Classical spins with Dzyaloshinskii–Moriya terms on the sodalite net, with J₁ and D₁

The infinite sodalite net has sites (2,1,0), (1,2,0), (2,0,1), (0,2,1), (1,0,2), (0,1,2), repeated with periods (2,2,2), (2,−2,2) and (−2,2,2), with metric R² = x² + y² + z². Each site has a classical unit vector S in three dimensions, and each pair of class 1 has the energy J₁ S·S′ + D₁ n·(S×S′). For the separation (x, y, z) from S to S′, n is the shortest integer vector along it.

class | R² | example | pairs per site
1 | 2 | (2,1,0) to (1,2,0) | 2

Bound the ground-state energy per site, E₀, for (J₁, D₁) = (−3, −2), (−5, −3), (−5, 1) and (3, 2).

Decimal bounds are rounded outwards (lower ones down, upper ones up). Gaps come from the printed bounds.

The Luttinger–Tisza method relaxes |S| = 1 on every site to ⟨|S|²⟩ = 1 on average. The energy is then a quadratic form in Fourier modes, so E₀ ≥ min λ(k), where λ is the lowest eigenvalue of Λ = ½ Σ M e^(ik·r), summed over the separations r from one sublattice to another, with M the matrix of a bond S·MS′. Here k·r = ux + vy + wz, and the sublattices are those of (0,1,2), (0,2,1), (1,0,2), (1,2,0), (2,0,1) and (2,1,0). The nonzero upper entries are
Λ(1x,2x) = Λ(1y,2y) = Λ(1z,2z) = Λ(5x,6x) = Λ(5y,6y) = Λ(5z,6z) = (1/2)J₁ e^(i(v−w))
Λ(1x,2y) = Λ(1x,2z) = Λ(5x,6y) = Λ(5x,6z) = −(1/2)D₁ e^(i(v−w))
Λ(1x,3x) = Λ(1y,3y) = Λ(1z,3z) = Λ(4x,6x) = Λ(4y,6y) = Λ(4z,6z) = (1/2)J₁ e^(i(u−v))
Λ(1x,3z) = Λ(1y,3z) = Λ(4x,6z) = Λ(4y,6z) = (1/2)D₁ e^(i(u−v))
Λ(1x,4x) = Λ(1y,4y) = Λ(1z,4z) = Λ(3x,6x) = Λ(3y,6y) = Λ(3z,6z) = (1/2)J₁ e^(i(−u−v))
Λ(1x,4z) = Λ(1z,4y) = Λ(3x,6z) = Λ(3z,6y) = (1/2)D₁ e^(i(−u−v))
Λ(1x,5x) = Λ(1y,5y) = Λ(1z,5z) = Λ(2x,6x) = Λ(2y,6y) = Λ(2z,6z) = (1/2)J₁ e^(i(v+w))
Λ(1x,5y) = Λ(1z,5x) = Λ(2x,6y) = Λ(2z,6x) = (1/2)D₁ e^(i(v+w))
Λ(1x,5z) = Λ(1y,5x) = Λ(2x,6z) = Λ(2y,6x) = −(1/2)D₁ e^(i(v+w))
Λ(1y,2x) = Λ(1z,2x) = Λ(5y,6x) = Λ(5z,6x) = (1/2)D₁ e^(i(v−w))
Λ(1y,4z) = Λ(1z,4x) = Λ(3y,6z) = Λ(3z,6x) = −(1/2)D₁ e^(i(−u−v))
Λ(1z,3x) = Λ(1z,3y) = Λ(4z,6x) = Λ(4z,6y) = −(1/2)D₁ e^(i(u−v))
Λ(2x,3x) = Λ(2y,3y) = Λ(2z,3z) = Λ(4x,5x) = Λ(4y,5y) = Λ(4z,5z) = (1/2)J₁ e^(i(−u−w))
Λ(2x,3y) = Λ(2y,3z) = Λ(4x,5y) = Λ(4y,5z) = −(1/2)D₁ e^(i(−u−w))
Λ(2x,4x) = Λ(2y,4y) = Λ(2z,4z) = Λ(3x,5x) = Λ(3y,5y) = Λ(3z,5z) = (1/2)J₁ e^(i(u−w))
Λ(2x,4y) = Λ(2z,4y) = Λ(3x,5y) = Λ(3z,5y) = −(1/2)D₁ e^(i(u−w))
Λ(2y,3x) = Λ(2z,3y) = Λ(4y,5x) = Λ(4z,5y) = (1/2)D₁ e^(i(−u−w))
Λ(2y,4x) = Λ(2y,4z) = Λ(3y,5x) = Λ(3y,5z) = (1/2)D₁ e^(i(u−w))

Symmetric points of the zone, with some exact eigenvalues, are:
k₁ = (0°, 0°, 0°): 0 (×3), 2J₁ (×3), and 12 more
k₂ = (90°, 0°, 0°): −2J₁ (×3), 0 (×3), and 12 more
k₃ = (45°, 45°, 0°)
k₄ = (45°, 45°, 45°): −J₁ − D₁ (×3), −J₁, J₁ − D₁ (×3), D₁ − J₁ (×3), J₁, J₁ + D₁ (×3), and four more

For (−3, −2), the largest singular value of M is √17 in class 1, so term by term E₀ ≥ −2·√17 ≥ −8.25.
In floating point, λ = −6, −5.2749, −6.2786, −6.4641 at the symmetric points. The least found is −6.8199, at k = (20°, 20°, 20°). A grid of N steps along each reciprocal period misses at most B(2π/N)²/8, where B sums bounds on Λ's second derivatives in those phases. With B = 57/16, the grids N = 8, 64 (refined only where needed, in interval arithmetic) have the least λ = −6.8155, −6.8196, and so prove E₀ ≥ −7.10, −6.8239, in 20 s. The eigenvector there is elliptical, with axis ratio 0.95 on the first sublattice.
Noncoplanar spins, optimized in the 24-site cell with periods (2,2,2), (2,−2,2), (8,0,−8) (directions not listed), have energies per site, coupling by coupling, of (−5.3800, −1.4298) and E ≤ −6.8098. So −6.8239 ≤ E₀ ≤ −6.8098. Relative to the size of the upper bound, the gaps were 21% (terms) and 0.21% (Luttinger–Tisza).

For (−5, −3), the largest singular value of M is √43 in class 1, so term by term E₀ ≥ −2·√43 ≥ −13.12.
Here λ = −10, −8.2663, −10.0188, −10.1962 at the symmetric points. The least found is −11.1200, at k = (31.2°, 0°, 0°). With B = 45/8, the grids N = 8, 64 have the least λ = −11.1160, −11.11994, and so prove E₀ ≥ −11.55, −11.1268, in 20 s.
Noncoplanar spins, optimized in the 24-site cell with periods (2,2,2), (2,−2,2), (8,0,−8) (directions not listed), have energies (−8.9741, −2.1377) and E ≤ −11.1118. So −11.1268 ≤ E₀ ≤ −11.1118. The gaps were 18% (terms) and 0.13% (Luttinger–Tisza).

For (−5, 1), the largest singular value of M is √27 in class 1, so term by term E₀ ≥ −2·√27 ≥ −10.40.
Here λ = −10, −5.5414, −7.6385, −6.7321 at the symmetric points. The least found is −10.1322, at k = (11.3°, 0°, 0°). With B = 15/4, the grids N = 8, 64, 256 have the least λ = −10.1099, −10.13217, −10.13217, and so prove E₀ ≥ −10.40, −10.1367, −10.1325, in 30 s.
Parallel spins along (0,−1,0) have energies (−10, 0) and E = −10. Coplanar spins at azimuth k·r + φ on the site at r (one φ for each sublattice), with k = (0°, 0°, −11.3°), φ = (0°, 0°, 0°, 0°, 0°, 0°), all at polar angle 90° (as whenever none is given), turning right-handedly about (0,0,1) and averaged over a common phase, have energies (−9.87076, −0.26126) and E ≤ −10.1320. So −10.1325 ≤ E₀ ≤ −10.1320. The gaps were 2.6% (terms) and 0.0049% (Luttinger–Tisza, mostly from the grid).

For (3, 2), the largest singular value of M is √17 in class 1, so term by term E₀ ≥ −2·√17 ≥ −8.25.
Here λ = −5.2749, −6, −6.2786, −6.4641 at the symmetric points. The least found is −6.8199, at k = (70°, 20°, 20°). With B = 57/16, the grids N = 8, 64 have the least λ = −6.8155, −6.8196, and so prove E₀ ≥ −7.10, −6.8239, in 20 s. The eigenvector there is elliptical, with axis ratio 0.87 on the first sublattice.
Noncoplanar spins, optimized in the 24-site cell with periods (0,4,0), (4,0,−4), (2,2,6) (directions not listed), have energies (−5.3800, −1.4298) and E ≤ −6.8098. So −6.8239 ≤ E₀ ≤ −6.8098. The gaps were 21% (terms) and 0.21% (Luttinger–Tisza).